Be³⁺ beside a point charge of −3 at a separation of 3, lowest π state: a moment bootstrap for the energy, and which identities to add

An electron moves around two fixed point charges on the z axis: A, of charge 4, at z = −1.5, and B, of charge −3, at z = 1.5. Its distances are a from A and b from B. E is the lowest level with angular momentum 1 about the z axis. In atomic units, without the constant Coulomb energy between A and B,
  H = −∇²/2 + V, with V = 3/b − 4/a.
A large variational calculation gives E ≈ −1.06624 (computed), and the continuum for this symmetry starts at 0. The task is to prove a lower bound without a basis set.

The configurations are |a − b| ≤ 3 ≤ a + b. Let c = (a² + b² − 9)/(2ab), the cosine of the angle between the directions to A and B. The lowest state is unique and has no nodes beyond those that its symmetry forces, so it is χ times a function of a and b, where χ = x + iy. As ∇²χ = 0, ∇²(χf) = χΔf, where Δf = ∇²f + 2∇χ·∇f/χ. Then
  |∇a|² = 1, |∇b|² = 1, ∇a·∇b = c, Δa = 4/a, Δb = 4/b.

Let ψ be the lowest state, ⟨X⟩ the mean of X with weight |ψ|², and g = ∇ ln(ψ/χ). For any function f, ⟨f(H − E)⟩ = 0, which after integrating by parts reads
  ⟨f|g|²/2 + f(V − E) − Δf/4⟩ = 0.
For any vector field Y, integrating by parts gives
  ⟨Y·g + div Y/2⟩ = 0,
where div includes the weight |χ|², so that div(h∇v) = ∇h·∇v + hΔv. Here Y and ∇f must stay bounded near the charges, have no jumps, and grow at most like a power, so that no boundary term is left. The bootstrap keeps a few of these identities, forgets that they come from a wave function, and allows any probability distribution of the configuration and of g that satisfies them. The bound is the lowest energy of any allowed distribution. An identity that this distribution already satisfies can't improve it alone. One that it violates may not either, if other distributions tie with it. To prove a bound, add the identities with multipliers, so that f and Y become sums. Completing the square in g gives
  ⟨f(V − E) − Δf/4 + div Y/2 − |Y|²/(2f)⟩ ≤ 0, provided that f ≥ 0.
So if the function in these brackets is nowhere negative with E₀ in place of E, then (E − E₀)⟨f⟩ ≥ 0, and E ≥ E₀. “Proved” means that this was verified rigorously for all configurations by Bernstein subdivision. Proved bounds are rounded down, and the gaps and their percentages come from the bounds and E as printed. Limits are for ε → 0⁺, and a vanishing probability can still add to a mean that is large there. The distributions are rounded, so they meet even the kept identities only to within about 3% of their terms.

Each round scans a list of 28 simple identities for single additions, taking each f with its matching Y. It also looks for groups, by adding all the identities up to some degree and, if they gain, dropping the least useful in turn. It sets aside additions that gain too little, are numerically doubtful, or would bring more than 6 new identities or 17 in all. Of the rest it keeps the one with the largest estimate of ln(old gap/new gap)/(n + 1), even if another has a better bound. Here n is the number of identities added, and the gap is to the computed E. Any other additions shown are picked afterwards, and only if their bounds are worse and don't nearly tie. The tests on the distributions also come afterwards, and play no part in the choice.

Start with (1), (2) and (3):
  (1) f = 1: ⟨|g|²⟩/2 + 3⟨1/b⟩ − 4⟨1/a⟩ − E = 0.
  (2) Y = ∇a: ⟨∇a·g⟩ + 2⟨1/a⟩ = 0.
  (3) Y = ∇b: ⟨∇b·g⟩ + 2⟨1/b⟩ = 0.
With f = 1 and Y = 2.03∇a − 0.27∇b, E ≥ −1.55 is proved, which leaves a gap of 0.48 to the computed E.

Round 1. Some of the candidate identities:
  (4) f = a²: ⟨a²|g|²⟩/2 − 5/2 + 3⟨a²/b⟩ − 4⟨a⟩ − E⟨a²⟩ = 0.
  (5) Y = a²∇a: ⟨a²∇a·g⟩ + 3⟨a⟩ = 0.
  (6) Y = a²∇b: ⟨a²∇b·g⟩ + 2⟨a²/b⟩ + ⟨ac⟩ = 0.
  (7) f = b: ⟨b|g|²⟩/2 − ⟨1/b⟩ + 3 − 4⟨b/a⟩ − E⟨b⟩ = 0.
Adding identities to those kept so far would give (computed):
  (4), (5) and (6): E ≥ −1.10
  (7): E ≥ −1.09
Keep (7). With f = 1 + 0.08b and Y = 2.524∇a − 0.18∇b, E ≥ −1.089 is proved, which leaves a gap of 0.023.
The allowed distribution with the lowest energy is about this one (computed), which no wave function has:
  probability 0.48 at a = 1.31, b = 3.82 (on the side of A), with g = −1.93∇a + 0.14∇b
  probability 0.29 at a = 1.16, b = 4.16 (on the axis, on the side of A), with g = −1.89∇a + 0.14∇b
  probability 0.23 at a = 0.685, b = 2.315 (between A and B, on the side of A), with g = −2.13∇a + 0.15∇b

Round 2. Some of the candidate identities, tested on this distribution with E = −1.089:
  (8) Y = b∇a: ⟨b∇a·g⟩ + 2⟨b/a⟩ + ⟨c⟩/2 = 0.
    Here the left side is −6.68 + 6.43 + 0.21 ≈ −0.04.
  (9) Y = b∇b: ⟨b∇b·g⟩ + 5/2 = 0.
    Here the left side is −3.22 + 2.50 ≈ −0.72.
  (10) Y = a∇b: ⟨a∇b·g⟩ + 2⟨a/b⟩ + ⟨c⟩/2 = 0.
    Here the left side is −1.03 + 0.63 + 0.21 ≈ −0.19.
  (11) Y = a∇a: ⟨a∇a·g⟩ + 5/2 = 0.
    Here the left side is −2.10 + 2.50 ≈ 0.40.
  (12) f = a: ⟨a|g|²⟩/2 − ⟨1/a⟩ − 4 + 3⟨a/b⟩ − E⟨a⟩ = 0.
    Here the left side is 1.98 − 0.95 − 4.00 + 0.94 + 1.22 ≈ −0.81.
Adding identities to those kept so far would give (computed):
  (8): E ≥ −1.0879
  (9): E ≥ −1.0869
  (11): E ≥ −1.0821
  (8), (10) and (12): E ≥ −1.0761
  (10): E ≥ −1.0851
Keep (8), (10) and (12). Leaving one of them out would give, for example (computed):
  (8) and (10) alone: E ≥ −1.0794
  (8) and (12) alone: E ≥ −1.0817
With f = 1 − 0.014a + 0.187b and Y = (2.395 + 0.24b)∇a + (−0.1007 − 0.09a)∇b, E ≥ −1.0763 is proved, which leaves a gap of 0.010.
The allowed distribution with the lowest energy is about this one (computed), which no wave function has:
  probability 0.69 at a = 1.48, b = 3.43 (on the side of A), with g = −1.99∇a + 0.14∇b
  probability 0.18 at a = 1.02, b = 4.02 (on the axis, on the side of A), with g = −1.93∇a + 0.11∇b
  probability 0.13 at a = 0.735, b = 2.265 (between A and B, on the side of A), with g = −2.08∇a + 0.12∇b
  probability 0.15ε at a = ε, b = 3 + ε (at A), with g = −2∇a + 0.065∇b

Round 3. Some of the candidate identities, tested on this distribution with E = −1.0763:
  (11) as above.
    Here the left side is −2.51 + 2.50 ≈ −0.01.
  (13) f = b²: ⟨b²|g|²⟩/2 − 5/2 − 4⟨b²/a⟩ + 3⟨b⟩ − E⟨b²⟩ = 0.
    Here the left side is 21.5 − 2.5 − 42.4 + 10.2 + 12.6 ≈ −0.6.
  (14) f = ab: ⟨ab|g|²⟩/2 − ⟨a/b⟩ − ⟨b/a⟩ + 3⟨a⟩ − 4⟨b⟩ − ⟨c⟩/2 − E⟨ab⟩ = 0.
    Here the left side is 8.2 − 0.4 − 3.2 + 3.9 − 13.5 − 0.2 + 4.8 ≈ −0.4.
  (4) as above.
    Here the left side is 3.28 − 2.50 + 1.55 − 5.20 + 1.90 ≈ −0.97.
  (9) as above.
    Here the left side is −2.64 + 2.50 ≈ −0.14.
Adding identities to those kept so far would give (computed):
  (4), (11), (13) and (14): E ≥ −1.0720
  (9): E ≥ −1.0754
  (11): no gain (meaning under about 1% of what is left to gain)
Keep (4), (11), (13) and (14). Leaving one of them out would give, for example (computed):
  (11), (13) and (14) alone: E ≥ −1.0741
  (4), (11) and (13) alone: E ≥ −1.0754
With f = 1 + 0.136a + 0.257b − 0.012a² + 0.023ab − 0.011b² and Y = (2.547 + 0.4a + 0.3b)∇a + (−0.0766 − 0.17a)∇b, E ≥ −1.0722 is proved, which leaves a gap of 0.0060.
The allowed distribution with the lowest energy is about this one (computed), which no wave function has:
  probability 0.6266 at a = 1.17, b = 3.65 (on the side of A), with g = −2.02∇a + 0.14∇b
  probability 0.25 at a = 1.81, b = 3.07 (on the side of A), with g = −2.08∇a + 0.19∇b
  probability 0.065 at a = 0.25, b = 2.75 (between A and B, on the side of A), with g = −2.08∇a + 0.071∇b
  probability 0.058 at a = 0.95, b = 2.05 (between A and B, on the side of A), with g = −2.15∇a + 0.14∇b
  probability 0.0004 at a = 9, b = 6 (on the axis, on the side of B), with g = −2.18∇a + 0.44∇b
  probability 0.097ε² at a = 1/ε + 3, b = 1/ε (far away, on the axis, on the side of B), with g = −1.79∇a + 0.44∇b

Round 4. Some of the candidate identities, tested on this distribution with E = −1.0722:
  (5) as above.
    Here the left side is −3.62 + 3.78 ≈ 0.16.
  (9) as above.
    Here the left side is −2.49 + 2.50 ≈ 0.01.
  (15) f = ab²: ⟨ab²|g|²⟩/2 − 5⟨a⟩/2 − ⟨b²/a⟩ + 3⟨ab⟩ − 4⟨b²⟩ − ⟨bc⟩ − E⟨ab²⟩ = 0.
    Here the left side tends to +∞.
  (16) Y = ab²∇a: ⟨ab²∇a·g⟩ + 5⟨b²⟩/2 + ⟨abc⟩ = 0.
    Here the left side tends to −∞.
  (17) Y = ab²∇b: ⟨ab²∇b·g⟩ + 3⟨ab⟩ + ⟨b²c⟩/2 = 0.
    Here the left side tends to −∞.
Adding identities to those kept so far would give (computed):
  (5): no gain
  (9): no gain
  (15), (16) and (17): E ≥ −1.0682
Keep (15), (16) and (17). With f = 1 + 0.0166a + 0.2297b − 0.007a² − 0.015ab − 0.02b² + 0.0023ab² and Y = (2.7324 + 0.094b − 0.0018ab²)∇a + (−0.1264 − 0.101a + 0.0004ab²)∇b, E ≥ −1.06824 is proved, which leaves a gap of 0.0020.
The allowed distribution with the lowest energy is left out, because once rounded it would make an addition that gains look useless.

Round 5. Some of the candidate identities:
  (18) Y = b²∇b: ⟨b²∇b·g⟩ + 3⟨b⟩ = 0.
  (19) f = a³: ⟨a³|g|²⟩/2 − 9⟨a⟩/2 + 3⟨a³/b⟩ − 4⟨a²⟩ − E⟨a³⟩ = 0.
  (20) Y = a³∇a: ⟨a³∇a·g⟩ + 7⟨a²⟩/2 = 0.
  (21) Y = a³∇b: ⟨a³∇b·g⟩ + 2⟨a³/b⟩ + 3⟨a²c⟩/2 = 0.
Adding identities to those kept so far would give (computed):
  (18): E ≥ −1.06754
  (6): E ≥ −1.06808
  (19), (20) and (21): E ≥ −1.06778
  (5): E ≥ −1.06814
  (9): E ≥ −1.06784
Keep (18). With f = 1 − 0.0042a + 0.18373b − 0.009a² + 0.002ab − 0.027b² + 0.002ab² and Y = (2.6894 − 0.021b + 0.002ab²)∇a + (−0.1559 − 0.09a + 0.005b² − 0.0029ab²)∇b, E ≥ −1.06758 is proved, which leaves a gap of 0.0013.
The allowed distribution with the lowest energy is about this one (computed), which no wave function has:
  probability 0.646 at a = 0.98, b = 3.39 (on the side of A), with g = −1.99∇a + 0.17∇b
  probability 0.21 at a = 2.25, b = 3.45 (on the side of A), with g = −2.01∇a + 0.28∇b
  probability 0.077 at a = 0.95, b = 2.05 (between A and B, on the side of A), with g = −2.1∇a + 0.18∇b
  probability 0.053 at a = 2.6, b = 5.6 (on the axis, on the side of A), with g = −2.1∇a + 0.36∇b
  probability 0.014 at a = 0.13, b = 2.87 (between A and B, on the side of A), with g = −2.01∇a + 0.099∇b

Round 6. Some of the candidate identities, tested on this distribution with E = −1.06758:
  (22) Y = ab∇b: ⟨ab∇b·g⟩ + 5⟨a⟩/2 + ⟨bc⟩/2 = 0.
    Here the left side is −4.07 + 3.30 + 0.80 ≈ 0.03.
  (9) as above.
    Here the left side is −2.51 + 2.50 ≈ −0.01.
Adding identities to those kept so far would give (computed):
  (22): E ≥ −1.06729
  (9) and (22): E ≥ −1.06687
  (9): E ≥ −1.06736
Keep (9) and (22). With f = 1 − 0.0234a + 0.13014b − 0.006a² + 0.006ab − 0.0224b² + 0.0023ab² and Y = (2.674456 − 0.01a − 0.0963b + 0.004ab²)∇a + (−0.1248 − 0.1096a − 0.034b + 0.032ab + 0.009b² − 0.0063ab²)∇b, E ≥ −1.0669 is proved, which leaves a gap of 0.00066.

With 17 identities, the gap is 0.14% of the first one, and 0.062% of the binding energy.